Intensity-dependent Rabi model: can a converged truncation be trusted?

A doublet (σz = ±1, σ₊ = σ₋† = |↑⟩⟨↓|) couples to an untruncated oscillator a. In units of a's quantum,
H = a†a + 10σz + 0.45(a√(a†a) + √(a†a)a†)(σ₊ + σ₋).
Among the states that H connects to |0,↓⟩ (no quanta), the lowest level seems to settle when a few are kept. Is that plateau the sector's ground energy?

Bounds are rounded outwards (lower ones down, upper ones up). Gaps and percentages come from the printed numbers, and the percentage for the plateau is rounded up.

a√(a†a)σ₊ annihilates |0,↓⟩, and √(a†a)a†σ₊ and √(a†a)a†σ₋ alternately generate |0,↓⟩, |1,↑⟩, |2,↓⟩, |3,↑⟩, |4,↓⟩, …. In this chain d(n) = ⟨n|H|n⟩ and β(n) = ⟨n−1|H|n⟩², counting sites from 0.
|2j,↓⟩: d(2j) = 2j − 10, β(2j) = 0.2025(2j)².
|2j+1,↑⟩: d(2j+1) = (2j+1) + 10 = 2j + 11, β(2j+1) = 0.2025(2j+1)².
Thus d = −10, 11, −8, 13, −6, 15, −4, 17, … and β = 0, 0.2025, 0.81, 1.8225, 3.24, 5.0625, 7.29, 9.9225, ….

Cut after sites 1, 2, 3, 4, 6 and 8, the chain gives the upper bounds −10.00963843, −10.00982684, −10.00983473, −10.00983503, −10.00983505 and −10.00983505.

Further along, a flat wave of alternating sign has about this energy:
n | (d(n) + d(n+1))/2 | β(n+1) | β(n+2) | mean d minus both √β
2 | 2.5 | 1.8225 | 3.24 | −0.650
4 | 4.5 | 5.0625 | 7.29 | −0.450
10 | 10.5 | 24.5025 | 29.16 | 0.150
20 | 20.5 | 89.3025 | 98.01 | 1.15
40 | 40.5 | 340.4025 | 357.21 | 3.15
100 | 100.5 | 2065.7025 | 2106.81 | 9.15
200 | 200.5 | 8181.2025 | 8262.81 | 19.2
400 | 400.5 | 32562.2025 | 32724.81 | 39.2

For any weight q > 0, a link can lower the energy by at most qψ(n)² + (β/q)ψ(n−1)², by a completed square. So H ≥ diag R, with R(n) = d(n) − q(n) − β(n+1)/q(n+1) and q(0) = 0. The weights q(2j) = 0.625(2j) and q(2j+1) = 0.625(2j+1) give
R(2j) = 2j − 10 − 0.625(2j) − 0.324(2j+1) = 0.102j − 10.324,
R(2j+1) = 2j + 11 − 0.625(2j+1) − 0.324(2j+2) = 0.102j + 9.727.
So the lowest energy is E ≥ R(0) = −10.324.

Now keep up to 6 sites exact. For the tail, q(2j) = 0.45(2j) and q(2j+1) = 0.5(2j+1) give
R(2j) = 2j − 10 − 0.45(2j) − 0.405(2j+1) = 0.29j − 10.405,
R(2j+1) = 2j + 11 − 0.5(2j+1) − 0.45(2j+2) = 0.1j + 9.6.
Beyond site 5, R(n) ≥ R(6) = −9.535 ≥ x = −10.00985, so there the pivots of H − x, eliminated inwards by p(n) = d(n) − x − β(n+1)/p(n+1), are at least q(n). From q(6) = 2.7, rounding down:
p(5): 25.00985 − 7.29/2.7 → 22.30985
p(4): 4.00985 − 5.0625/22.30985 → 3.78293
p(3): 23.00985 − 3.24/3.78293 → 22.15337
p(2): 2.00985 − 1.8225/22.15337 → 1.92758
p(1): 21.00985 − 0.81/1.92758 → 20.58963
p(0): 0.00985 − 0.2025/20.58963 → 0.00001
All are positive, so E ≥ −10.00985. Each row below is a separate certificate, whose pivots keep more digits than the worked ones. With S = d(0) − E ≈ 0.00984:
last site kept | lower (pivots) | upper (chain cut there) | gap/S | time
1 | −10.12 (tail) | −10.00 | 12 | 3 ms
2 | −10.01013 | −10.00982 | 0.032 | 3 ms
3 | −10.00983544 | −10.00983473 | 7.2e-5 | 3 ms
4 | −10.00983537 | −10.00983503 | 3.5e-5 | 4 ms
5 | −10.0098350546 | −10.0098350524 | 2.2e-7 | 3 ms
(tail): set by the least R further out.

So the plateau is the lowest level, to within 0.00005% of S. The last trial state peaks on site 0, |0,↓⟩, with ⟨a†a⟩ ≈ 6.87e-4 and ⟨σz⟩ ≈ −0.999 (uncertified). The first bound is short by 3193% of S.